Particular solutions in a notched hexagon

The vertices are A(2, 0), B(2, 5), C(7, 2), D(6, 7), E(0, 6) and F(0, 1), anticlockwise. Enclose the lowest eigenvalues of the continuum −∇² with hard walls.

Bounds are rounded outwards (lower ones down, upper ones up), and the relative error ε is rounded up.

In polar coordinates about a corner, with θ = 0 on the next side and continuous across the polygon, write [ν] = J_ν(1.3r) sin νθ. If ν is a multiple of 180°/angle, this vanishes on both adjacent sides. The sum u of the terms below solves −∇²u = 1.3²u exactly, and is fitted to be small on the walls. Every fit starts from an accurate finite-element estimate of the level.

corner | angle | terms | r, θ at (4.5, 5) | value there
A | 63.43° | −0.19[2.838] | 5.590, −26.6° | −0.0473
B | 300.96° | 0.28[0.598] + 0.49[1.196] + 0.13[1.794] + 0.51[2.392] + 0.17[2.990] + 0.53[3.588] − 0.69[4.187] | 2.500, 31.0° | 0.4739
C | 47.73° | 0.98[3.772] | 3.905, 28.5° | 0.3801
D | 91.85° | 1.44[1.960] + 0.71[3.920] | 2.500, 43.7° | 0.7099
E | 99.46° | 0.11[1.810] + 1.64[3.619] | 4.610, 77.5° | −0.4982
F | 116.57° | −0.59[1.544] − 0.22[3.088] − 0.27[4.633] | 6.021, 68.2° | −0.0132

side | u at its midpoint, corner by corner | proved bound on its size along the side
AB | −0.206 − 0.230 + 0.615 − 0.212 = −0.033 | 0.055
BC | 0.034 − 0.136 − 0.164 + 0.254 = −0.012 | 0.026
CD | −0.040 − 0.219 + 0.461 − 0.209 = −0.007 | 0.022
DE | −0.018 + 0.223 − 0.117 − 0.113 = −0.025 | 0.034
EF | −0.052 − 0.156 + 0.248 − 0.039 = 0.001 | 0.022
FA | −0.253 + 0.031 + 0.264 − 0.045 = −0.003 | 0.022

On the disc of radius 1.25 about (4.5, 5), the angular mean of u is 1.005 J₀(1.3r), whose square integrates to 1.005²π×1.25²(J₀² + J₁²), with J₀ = 0.441 and J₁ = 0.572 at the rim. So ‖u‖ ≥ 1.60. Then ε = (wall maximum)√area/‖u‖ ≤ 0.055√25/1.60 ≤ 0.18, and Moler–Payne puts a level between 1.3²/(1 ± ε), in [1.43, 2.07]. It is λ₁, since finite elements prove λ₂ ≥ 2.68. Longer sums, with the wavenumber refitted, give:

terms | relative error ε | lower | upper | time
24 | 0.019 | 1.654 | 1.720 | 0.3 s
32 | 0.0023 | 1.6818 | 1.6897 | 0.6 s
40 | 0.00058 | 1.6847 | 1.6868 | 0.7 s
48 | 0.00034 | 1.6851 | 1.6864 | 0.8 s

With one corner left out and all 40 terms placed at the others, ε is 0.99 without B (ν = 0.598), 0.0014 without D (ν = 1.960), 0.00065 without E (ν = 1.810), 0.00061 without C (ν = 3.772), 0.00058 without A (ν = 2.838) and 0.00037 without F (ν = 1.544).

Higher levels are enclosed in the same way, and numbered by finite-element bounds on their neighbours.

level | the one before ≤ | the next ≥ | ε, 48 terms | enclosure
2 | 1.69 | 3.21 | 0.0024 | 2.732 to 2.747
3 | 2.74 | 3.54 | 0.0019 | 3.272 to 3.286
4 | 3.28 | 4.29 | 0.0026 | 3.615 to 3.635